Magnetization steps of spins 1/2 and 3/2 on a ring of 10 with one edge capped

Sites 1…10 have spin s = 1/2; site 11 has spin s = 3/2. H = Σ J Sᵢ·Sⱼ over 12 bonds:
J = 1 on 1–2, 1–10, 1–11, 2–3, 2–11, 3–4, 4–5, 5–6, 6–7, 7–8, 8–9, 9–10
Bound the lowest energy E(S) of each total spin. With M the total Sᶻ, which M are provably the ground state's in H − hM?

Bounds on E(S) are rounded outwards (lower ones down, upper ones up), and the largest ε is rounded up. Gaps, steps and percentages come from the printed numbers.

The polarized state has E(13/2) = 10×0.25 + 2×0.75 = 4. A magnon Σ uᵢS⁻ᵢ lowers this by ε if εuᵢ = Σⱼ J sⱼ(uᵢ − uⱼ). Here Σⱼ J sⱼ is 2.5 on {1,2} and 1 on {3…11}, which leads to ε(ε⁵ − (13/2)ε⁴ + (29/2)ε³ − (107/8)ε² + (75/16)ε − 13/32)(ε⁵ − (15/2)ε⁴ + 20ε³ − (185/8)ε² + (175/16)ε − 47/32) = 0. The largest ε is just under 3.1251. With each spin split into 2s spins 1/2, magnons are bosons whose hard cores and SᶻSᶻ repulsion (J > 0) only raise the energy, so E(13/2 − k) ≥ 4 − 3.1251k, and ε is the saturation field.

For S = 5/2, split H − 2M into solvable pieces, whose minima add up to a lower bound. S(A) sums the spins on the sites A, and a ⊗ b → c gives the sizes of two spins and of their sum. M′ is a piece's own M:
  (1/2) S₁·S₁₀ − (1/2)M′ is least at 1/2 ⊗ 1/2 → 0: (1/2)×(−3/4) − (1/2)×0 = −3/8; likewise S₂·S₃
  S₃·S₄ − M′ is least at 1/2 ⊗ 1/2 → 0: −3/4 − 1×0 = −3/4; likewise S₉·S₁₀
  S₄·S₅ − M′ is least at 1/2 ⊗ 1/2 → 0: −3/4 − 1×0 = −3/4; likewise S₈·S₉
  S₅·S₆ − M′ is least at 1/2 ⊗ 1/2 → 0: −3/4 − 1×0 = −3/4; likewise S₇·S₈
  S₆·S₇ − M′ is least at 1/2 ⊗ 1/2 → 0: −3/4 − 1×0 = −3/4
  (1/6) S₁·S(2,10) is least at 1/2 ⊗ 1 → 1/2: (1/6)×(−1) = −1/6; likewise S₂·S(1,3)
  (1/3) S₁·S(10,11) − (1/2)M′ is least at 1/2 ⊗ 2 → 3/2: (1/3)×(−3/2) − (1/2)×(3/2) = −5/4; likewise S₂·S(3,11)
  (1/3) S(1,2,11)² − M′ is least at spin 1/2: (1/3)×(3/4) − 1×(1/2) = −1/4
Bonds in several pieces get their full J: 2/3 + 2×1/6 = 1 on 1–2; 1/2 + 1/3 + 1/6 = 1 on 1–10; 2/3 + 1/3 = 1 on 1–11 (and bonds equivalent by symmetry). The pieces' fields total 1 + 2×1/2 = 2 on 1, 2, 3, 10, 11; 2×1 = 2 on 4…9. Subtract the squares' s(s+1) terms, 7/4. The sum is −2×3/8 − 2×3/4 − 2×3/4 − 2×3/4 − 3/4 − 2×1/6 − 2×5/4 − 1/4 − 7/4 = −65/6, so at M = S, E(S) ≥ −65/6 + 2S.

A moment bound minimizes ⟨H⟩ requiring only ⟨O†O⟩ ≥ 0 for spin polynomials O of a given degree (at degree 3, scalars and vectors on connected sites), and that S² acts as S(S+1) in the moments used. From degree 2 it also uses two facts about a sector's lowest state: ⟨[H, Sᵢ·Sⱼ×Sₖ]⟩ = 0, and ⟨[O, [H, O]]⟩ ≥ 0 for O = Σ c Sᵢ·Sⱼ. At S = 5/2 the sizes are 30 (<0.1 s), 565 (0.8 s) and 924 (1 s) moments. Certified bounds on E(S), with the pieces retuned for each S:
S | multiplets | magnons ≥ | pieces ≥ | degree 1 ≥ | degree 2 ≥ | degree 3 ≥ | trial ≤
11/2 | 10 | 0.874 | 0.500 | −3.786 | 0.874 | 0.874 | 0.875
9/2 | 45 | −2.251 | −1.834 | −5.680 | −1.290 | −1.230 | −1.221
7/2 | 120 | −5.376 | −3.834 | −7.167 | −3.216 | −3.129 | −3.099
5/2 | 209 | −8.501 | −5.834 | −8.252 | −4.739 | −4.665 | −4.634
3/2 | 242 | −11.626 | −6.750 | −8.919 | −5.664 | −5.629 | −5.614
1/2 | 165 | −14.751 | −6.750 | −9.079 | −5.844 | −5.835 | −5.833

Relative to the spectrum's width, about 4 + 5.833 = 9.833, the worst gaps to the trial energies are 91% for magnons (at S = 1/2), 12% for pieces (at S = 5/2), 47% for degree 1 (at S = 11/2), 1.2% for degree 2 (at S = 7/2) and 0.32% for degree 3 (at S = 5/2).

M = S is lowest wherever its trial energy − hS is below the lower bound − hS′ of every other spin S′. That proves these steps below saturation:
  M = 1/2 between h = 0 and −5.629 + 5.833 = 0.204
  M = 3/2 between h = −5.614 + 5.835 = 0.221 and −4.665 + 5.614 = 0.949
  M = 5/2 between h = −4.634 + 5.629 = 0.995 and −3.129 + 4.634 = 1.505
  M = 7/2 between h = −3.099 + 4.665 = 1.566 and −1.23 + 3.099 = 1.869
  M = 9/2 between h = −1.221 + 3.129 = 1.908 and 0.874 + 1.221 = 2.095
  M = 11/2 between h = 0.875 + 1.23 = 2.105 and 4 − 0.875 = 3.125
The widest of these, at 11/13 of the full M, spans 33% of the saturation field.